Ground-state positivity for the transverse-field Ising model on an open chain of four sites

Each site has a spin ½ with Pauli matrices X, Y, Z, and a string is a product of these. Without a trial state, bound ⟨O⟩ from below in every ground state, for
  (a) H = 2Z₁Z₂ + 2Z₂Z₃ + 2Z₃Z₄ − X₁ − 2X₂ − 2X₃ − X₄
    O = −Z₃Z₄
  (b) H = Z₁Z₂ + Z₂Z₃ + Z₃Z₄ − 2X₁ − X₂ − X₃ − 2X₄
    O = X₁
  (c) H = Z₁Z₂ + Z₂Z₃ + Z₃Z₄ − 3X₁ − 2X₂ − 2X₃ − 3X₄
    O = X₁
  (d) H = −3Z₁Z₂ + 3Z₂Z₃ + 3Z₃Z₄ − 5X₁ − X₂ − X₃ − X₄
    O = X₃

Lower bounds are rounded down. Percentages come from the rounded numbers as printed.

(a) No operator A can lower a ground state's energy E₀, so ⟨A†[H, A]⟩ = ⟨A†(H − E₀)A⟩ ≥ 0. Write Re for the Hermitian part. Squares have nonnegative means in any state. A commutator with H has mean 0 in any eigenstate. Take
  A₁ = 3X₃ − iY₃Z₄ − iZ₂Y₃
    [H, A₁] = 12iZ₂Y₃ − 8Z₂X₃Z₄ − 8X₃ + 12iY₃Z₄ + 4Y₂Y₃ − 4Z₃Z₄ − 4Z₂Z₃ + 2Y₃Y₄
    Re(A₁†[H, A₁]) = −48 − 52Z₂Z₃ − 48Z₂Z₄ − 52Z₃Z₄ + 4X₂ + 8X₃ + 2X₄ + 8Z₂X₃Z₄
  A₂ = 5X₄ − 3iZ₃Y₄ − X₃X₄
    [H, A₂] = −4iZ₂Y₃X₄ + 20iZ₃Y₄ − 12X₄ + 12Y₃Y₄ − 6Z₃Z₄
    Re(A₂†[H, A₂]) = −120 − 4Z₂Z₃ − 124Z₃Z₄ + 48X₃ + 18X₄ − 12Z₂X₃Z₄ − 6Y₃Y₄
  A₃ = 4 + 8Z₃Z₄ + 2Z₂Z₃ + 3Z₂Z₄ − 7iY₃Z₄
    A₃†A₃ = 142 + 76Z₃Z₄ + 64Z₂Z₃ + 56Z₂Z₄ − 112X₃ − 28Z₂X₃Z₄
  i[H, Y₃Z₄]/2 = 2Z₂X₃Z₄ + 2X₃ + 2Z₃Z₄ − Y₃Y₄, whose mean is 0
  i[H, Z₃Y₄]/2 = 2X₄ − 2Y₃Y₄ + Z₃Z₄, whose mean is 0
Let W = 8Re(A₁†[H, A₁]) + 10Re(A₂†[H, A₂]) + 7A₃†A₃ + 126(i[H, Y₃Z₄]/2) − 93(i[H, Z₃Y₄]/2), and compare it with O term by term:
operator | coefficient in W | in 965·O
Z₃Z₄ | 8·(−52) + 10·(−124) + 7·76 + 126·2 − 93 = −965 | −965
Z₂Z₃ | 8·(−52) + 10·(−4) + 7·64 = −8 | 0
Z₂Z₄ | 8·(−48) + 7·56 = 8 | 0
X₂ | 8·4 = 32 | 0
X₃ | 8·8 + 10·48 + 7·(−112) + 126·2 = 12 | 0
X₄ | 8·2 + 10·18 − 93·2 = 10 | 0
Z₂X₃Z₄ | 8·8 + 10·(−12) + 7·(−28) + 126·2 = 0 | 0
Y₃Y₄ | 10·(−6) + 126·(−1) − 93·(−2) = 0 | 0
1 | 8·(−48) + 10·(−120) + 7·142 = −590 | 0
So 965·O = W + 590 + 8Z₂Z₃ − 8Z₂Z₄ − 32X₂ − 12X₃ − 10X₄. As ⟨W⟩ ≥ 0 and no string's mean exceeds 1 in size, ⟨O⟩ ≥ (590 − 8 − 8 − 32 − 12 − 10)/965 = 104/193 ≥ 0.5388.

Numerically (uncertified) the mean is 0.654, of which the bound proves 82%.

(b) Take
  A₁ = 5Z₁ − 4iY₁ − Z₂
    [H, A₁] = −8X₁Z₂ − 16Z₁ + 20iY₁ − 2iY₂
    Re(A₁†[H, A₁]) = −160 − 16Z₁Z₂ + 172X₁ + 2X₂ + 8Y₁Y₂
  i[H, Y₁Z₂]/2 = X₁ + 2Z₁Z₂ − Y₁Y₂, whose mean is 0
Let W = Re(A₁†[H, A₁]) + 8(i[H, Y₁Z₂]/2):
operator | in W | in 180·O
X₁ | 172 + 8 = 180 | 180
Z₁Z₂ | −16 + 8·2 = 0 | 0
X₂ | 2 | 0
Y₁Y₂ | 8 + 8·(−1) = 0 | 0
1 | −160 | 0
So 180·O = W + 160 − 2X₂. Thus ⟨O⟩ ≥ (160 − 2)/180 = 79/90 ≥ 0.8777.

Numerically the mean is 0.941, of which the bound proves 93%.

(c) Take
  A₁ = 7Z₁ − 6iY₁ − Z₂
    [H, A₁] = −12X₁Z₂ − 36Z₁ + 42iY₁ − 4iY₂
    Re(A₁†[H, A₁]) = −504 − 36Z₁Z₂ + 522X₁ + 4X₂ + 24Y₁Y₂
  i[H, Y₁Z₂]/2 = X₁ + 3Z₁Z₂ − 2Y₁Y₂, whose mean is 0
Let W = Re(A₁†[H, A₁]) + 12(i[H, Y₁Z₂]/2):
operator | in W | in 534·O
X₁ | 522 + 12 = 534 | 534
Z₁Z₂ | −36 + 12·3 = 0 | 0
X₂ | 4 | 0
Y₁Y₂ | 24 + 12·(−2) = 0 | 0
1 | −504 | 0
So 534·O = W + 504 − 4X₂. Thus ⟨O⟩ ≥ (504 − 4)/534 = 250/267 ≥ 0.9363.

Numerically the mean is 0.980, of which the bound proves 96%.

(d) Take
  A₁ = 6Z₃ − iY₃
    [H, A₁] = −6Z₂X₃ − 6X₃Z₄ + 12iY₃ − 2Z₃
    Re(A₁†[H, A₁]) = −24 − 6Z₂Z₃ − 6Z₃Z₄ + 74X₃
Let W = 13Re(A₁†[H, A₁]):
operator | in W | in 962·O
X₃ | 13·74 = 962 | 962
Z₂Z₃ | 13·(−6) = −78 | 0
Z₃Z₄ | 13·(−6) = −78 | 0
1 | 13·(−24) = −312 | 0
So 962·O = W + 312 + 78Z₂Z₃ + 78Z₃Z₄. Thus ⟨O⟩ ≥ (312 − 78 − 78)/962 = 6/37 ≥ 0.1621.

Numerically the mean is 0.266, of which the bound proves 61%.